Spin conditions in density-matrix bounds: BeO, (4e, 5o)

The bond length is set to 1.50 Å. H is the Coulomb Hamiltonian of 4 electrons in the 5 natural orbitals of a CASSCF/cc-pVDZ solution, averaged equally over ³B₁ and ¹B₁, with 4 inner orbitals (4 a₁) kept full. This finite model is defined by its integrals in double precision, and its lower bounds say nothing about the continuum.

Orbitals (C2v labels; main atomic weights; outer means beyond the valence shells):
1 (b₂): O 2pπ
2 (a₁): σ on Be; Be 2s 75%, Be 2p 22%
3 (b₁): O 2pπ
4 (b₂), 5 (b₁): partly outer O pπ

The determinant Φ with occupations |21100⟩ and unpaired spins up lies at −89.4534 hartree. E is H's lowest triplet eigenvalue, in millihartree (mEh) from there, and −E will be called the correlation energy. How much does each way of imposing the spin tighten the lower bound, and can the bounds order the triplet and the singlet of this H?

Energy bounds are rounded outwards (lower ones down, upper ones up). The gaps and percentages that follow come from the printed numbers, and are rounded up where marked ≤.

⟨H⟩ is linear in the one- and two-electron density matrices (the moments), so its minimum under conditions that every state obeys is a lower bound, here certified in interval arithmetic. The minimizing moments are called the optimum. With annihilators a, occupations n = a†a and their total N, ⟨B†B⟩ ≥ 0 for any linear combination B of monomials aa (D), a†a† (Q) or a†a (G). For aaa (T1) or a†aa (T2), the three-electron terms cancel in ⟨B†B + BB†⟩ ≥ 0. T2′ is ⟨B†B + CC†⟩ ≥ 0, where C is of type a†aa and B adds single annihilators to it.

Full CI (12 ³B₁ functions) gives a state Ψ with the leading weights |21100⟩ 0.986, |01120⟩ 0.0072, |11011⟩ 0.0059, |11110⟩ 0.00061 and occupations 1.979, 1.000, 0.994, 0.021, 0.006. Ψ proves E ≤ −27.056 and is numerically exact, so a lower bound's gap to that is its own slack. The lowest singlet (¹B₁, led by |21100⟩ 0.986, |01120⟩ 0.0072) is at most −23.796 and the lowest quintet (⁵B₁, led by |11110⟩ 0.998, |11011⟩ 0.0020) is at most 629.5.

With only ⟨X(N − 4)⟩ = 0, for X = 1 or a†a, every spin is admitted. ⟨X(S_z − 1)⟩ = 0 admits every S ≥ 1. ⟨S²⟩ = 2 on spin-averaged moments admits mixtures, such as 2/3 singlet and 1/3 quintet (2/3×0 + 1/3×6 = 2). Those trial states give 2/3×(−23.796) + 1/3×629.5 ≈ 194.0, which is above E, so this mixture does no harm. One can also fix ⟨S²⟩ together with any S_z of the triplet. In the top component, S_z = 1, which is Ψ's and has 3 ↑ and 1 ↓ electrons, ⟨S₋S₊⟩ = 2 − 1×2 = 0, so ⟨XS₊⟩ = 0 as well.

Lower bounds on E, with gaps over the correlation energy:
imposed | moments | DQG | DQG+T1 | DQG+T1+T2′ | seconds | ⟨S²⟩ at DQG
no spin | 70 | −36.40 (35%) | −34.54 (28%) | −27.249 (0.71%) | 0.05/0.08/0.2 | 1.98
S², averaged | 70 | −36.14 (34%) | −33.24 (23%) | −27.247 (0.71%) | 0.05/0.08/0.2 | 2.00
S_z = 1 alone | 153 | −27.421 (1.3%) | −27.183 (0.47%) | −27.057 (≤ 0.0037%) | 0.1/0.2/0.5 | 2.00
S², S_z = 0 | 153 | −35.89 (33%) | −31.86 (18%) | −27.196 (0.52%) | 0.1/0.2/0.6 | 2.00
S², S_z = 1, S₊ | 153 | −27.395 (1.3%) | −27.179 (0.45%) | −27.057 (≤ 0.0037%) | 0.1/0.2/0.5 | 2.00

The top component closes 96% of the averaged DQG gap.

Even in the top component, the DQG optimum violates T1, for example on orbitals 1, 3 [O 2pπ] and 4, 5 [partly outer O pπ]. Take B₁ = a₅↑a₄↑a₁↓, B₂ = a₅↑a₁↓a₁↑ and B₃ = a₄↑a₃↑a₁↓ (braces are anticommutators).
rounded mean of | Ψ | DQG
{B₁†, B₁} = n₁↓n₄↑n₅↑ + (1−n₁↓)(1−n₄↑)(1−n₅↑) = 1 − n₁↓ − n₄↑ − n₅↑ + n₁↓n₄↑ + n₁↓n₅↑ + n₄↑n₅↑ | 0.00243 | 0.09264
{B₂†, B₂} = n₁↑n₁↓n₅↑ + (1−n₁↑)(1−n₁↓)(1−n₅↑) | 0.00717 | 0.00705
{B₃†, B₃} = n₁↓n₃↑n₄↑ + (1−n₁↓)(1−n₃↑)(1−n₄↑) | 0.00347 | 0.00327
{B₁†, B₂} = −[n₁↓n₅↑ − (1−n₁↓)(1−n₅↑)]a†₄↑a₁↑ = (1 − n₁↓ − n₅↑)a†₄↑a₁↑ | −0.00034 | −0.00539
{B₁†, B₃} = −[n₁↓n₄↑ − (1−n₁↓)(1−n₄↑)]a†₅↑a₃↑ = (1 − n₁↓ − n₄↑)a†₅↑a₃↑ | −0.00070 | 0.00391
{B₂†, B₃} = −[n₁↓ + (1−n₁↓)]a†₁↑a†₅↑a₄↑a₃↑ = −a†₁↑a†₅↑a₄↑a₃↑ | 0.00492 | 0.00475
For B = B₁ + 6B₂ − 8B₃, the last column gives ⟨B†B + BB†⟩ = 0.09264 + 36×0.00705 + 64×0.00327 − 12×0.00539 − 16×0.00391 − 96×0.00475 = −0.02752, against 0.01743 in Ψ. Alone, this 3×3 block gives E ≥ −27.369, closing 7.7% of the gap.

There too, the DQG optimum violates T2, for example on orbitals 1, 3 [O 2pπ] and 4, 5 [partly outer O pπ]. Take B₁ = a†₁↓a₃↑a₁↑, B₂ = a†₁↓a₄↑a₃↑ and B₃ = a†₁↓a₅↑a₁↑.
rounded mean of | Ψ | DQG
{B₁†, B₁} = n₁↑(1−n₁↓)n₃↑ + (1−n₁↑)n₁↓(1−n₃↑) = n₁↓ − n₁↑n₁↓ + n₁↑n₃↑ − n₁↓n₃↑ | 0.00250 | 0.09268
{B₂†, B₂} = (1−n₁↓)n₃↑n₄↑ + n₁↓(1−n₃↑)(1−n₄↑) | 0.00724 | 0.00712
{B₃†, B₃} = n₁↑(1−n₁↓)n₅↑ + (1−n₁↑)n₁↓(1−n₅↑) | 0.00347 | 0.00328
{B₁†, B₂} = −[(1−n₁↓)n₃↑ − n₁↓(1−n₃↑)]a†₁↑a₄↑ = (n₁↓ − n₃↑)a†₁↑a₄↑ | 0.00034 | 0.00539
{B₁†, B₃} = [n₁↑(1−n₁↓) − (1−n₁↑)n₁↓]a†₃↑a₅↑ = (n₁↑ − n₁↓)a†₃↑a₅↑ | −0.00071 | 0.00391
{B₂†, B₃} = [(1−n₁↓) + n₁↓]a†₃↑a†₄↑a₅↑a₁↑ = a†₃↑a†₄↑a₅↑a₁↑ | −0.00492 | −0.00475
For B = B₁ − 6B₂ − 8B₃, the last column gives ⟨B†B + BB†⟩ = 0.09268 + 36×0.00712 + 64×0.00328 − 12×0.00539 − 16×0.00391 − 96×0.00475 = −0.02432, against 0.02018 in Ψ. Alone, this 3×3 block gives E ≥ −27.373, closing 6.5% of the gap.

With averaged moments, the DQG optimum violates T1, for example on orbitals 3 [O 2pπ] and 5 [partly outer O pπ]. For B = a₅↑a₃↓a₃↑, {B†, B} = n₃↑n₃↓n₅↑ + (1−n₃↑)(1−n₃↓)(1−n₅↑) = 1 − n₃↑ − n₃↓ − n₅↑ + n₃↑n₃↓ + n₃↑n₅↑ + n₃↓n₅↑ has the mean 0.003 in the averaged Ψ, but −0.002 in that optimum.

The singlet is bounded with averaged moments and ⟨S²⟩ = 0. With the top component's bounds and the two trial energies, that encloses its height above the triplet.
conditions | singlet ≥ | at least | at most
DQG | −31.37 | −31.37 − (−27.056) = −4.314 | −23.796 − (−27.395) = 3.599
DQG+T1 | −29.29 | −29.29 − (−27.056) = −2.234 | −23.796 − (−27.179) = 3.383
DQG+T1+T2′ | −23.879 | −23.879 − (−27.056) = 3.177 | −23.796 − (−27.057) = 3.261
DQG+T1+T2′ proves that the triplet is the lower of the two in these orbitals, and the last rung pins the splitting to a width of 0.084, or 2.6% of the trial energies' difference.